Anisotropic chiral Rabi model with a Stark term: lowest level of a sector

A doublet (σz = ±1, σ₊ = σ₋† = |↑⟩⟨↓|) couples to untruncated oscillators a and b. In units of a's quantum,
H = a†a + 1.5b†b + 0.5σz − 0.1σz a†a + (aσ₊ + a†σ₋) + 0.4(b†σ₊ + bσ₋).
Enclose the lowest energy E among the states that H connects to |0,0,↓⟩ (no quanta in a, none in b).

Bounds are rounded outwards (lower ones down, upper ones up). Gaps, misses and percentage errors come from the printed numbers.

aσ₊ annihilates |0,0,↓⟩, and b†σ₊ and a†σ₋ alternately generate |0,0,↓⟩, |0,1,↑⟩, |1,1,↓⟩, |1,2,↑⟩, |2,2,↓⟩, …. In this chain d(n) = ⟨n|H|n⟩ and β(n) = ⟨n−1|H|n⟩², counting sites from 0.
|j,j,↓⟩: d(2j) = j + 1.5j − 0.5 + 0.1j = 2.6j − 0.5, β(2j) = j.
|j,j+1,↑⟩: d(2j+1) = j + 1.5(j+1) + 0.5 − 0.1j = 2.4j + 2, β(2j+1) = 0.16(j+1).
Thus d = −0.5, 2, 2.1, 4.4, 4.7, 6.8, 7.3, 9.2, … and β = 0, 0.16, 1, 0.32, 2, 0.48, 3, 0.64, ….

For any weight q > 0, a link can lower the energy by at most qψ(n)² + (β/q)ψ(n−1)², by a completed square. So H ≥ diag R, with R(n) = d(n) − q(n) − β(n+1)/q(n+1) and q(0) = 0. The weights q(2j) = 2j and q(2j+1) = 2(j+1) give
R(2j) = 2.6j − 0.5 − 2j − 0.08 = 0.6j − 0.58,
R(2j+1) = 2.4j + 2 − 2(j+1) − 0.5 = 0.4j − 0.5.
So R = −0.58, −0.5, 0.02, −0.1, 0.62, … and E ≥ R(0) = −0.58.

Now keep sites 0 to 3 exact. Beyond site 3, R(n) ≥ R(5) = 0.3 ≥ x = −0.5732, so there the pivots of H − x, eliminated inwards by p(n) = d(n) − x − β(n+1)/p(n+1), are at least q(n). From q(4) = 4, rounding down:
p(3): 4.9732 − 2/4 → 4.4732
p(2): 2.6732 − 0.32/4.4732 → 2.6016
p(1): 2.5732 − 1/2.6016 → 2.1888
p(0): 0.0732 − 0.16/2.1888 → 0.0001
All are positive, so E ≥ −0.5732. The state ψ = (100, −18, 7, −1) has Σψ² = 10374 and Σdψ² = −5000 + 648 + 102.9 + 4.4 = −4244.7, and the links subtract 2(1800√0.16 + 126√1 + 7√0.32) ≥ 1699.9, so ⟨H⟩ ≤ (−4244.7 − 1699.9)/10374 ≤ −0.573.

The coupling lowers the level by S = d(0) − E ≈ 0.0731. Each row is a separate certificate, whose pivots keep more digits than the worked ones.
last site kept | lower (pivots) | upper (chain cut there) | gap/S | time
1 | −0.578 | −0.562 | 0.22 | 3 ms
2 | −0.57315 | −0.57277 | 0.0052 | 4 ms
3 | −0.573103 | −0.573068 | 4.8e-4 | 3 ms
4 | −0.57309366 | −0.57309323 | 5.9e-6 | 3 ms
5 | −0.573093598 | −0.573093571 | 3.7e-7 | 2 ms

The bound −0.58 misses by 9.4% of S, of which 79% is ⟨R⟩ − R(0) and 21% the dropped squares. Uncertified, ⟨a†a⟩ ≈ 0.00483, ⟨b†b⟩ ≈ 0.0371 and ⟨σz⟩ ≈ −0.936.

Second-order perturbation theory about site 0 gives −0.5 − 0.16/2.5 ≈ −0.5640, which is too high by 12% of S. Fourth order adds (0.16/2.5²)(0.16/2.5 − 1/2.6) ≈ −0.0082, and the sum, −0.5722, is too high by 1.2% of S.

With the couplings scaled by λ, new round weights, and the miss and S taken from each row's upper bound:
λ | bound from the least R | E | its miss/S
0.25 | −0.505000 | [−0.504033, −0.504032] | 24%
0.5 | −0.52000 | [−0.51653, −0.51652] | 21%
1.5 | −0.7250 | [−0.6958, −0.6957] | 15%
2 | −1.0120 | [−0.9385, −0.9384] | 17%
3 | −2.400 | [−1.910, −1.909] | 35%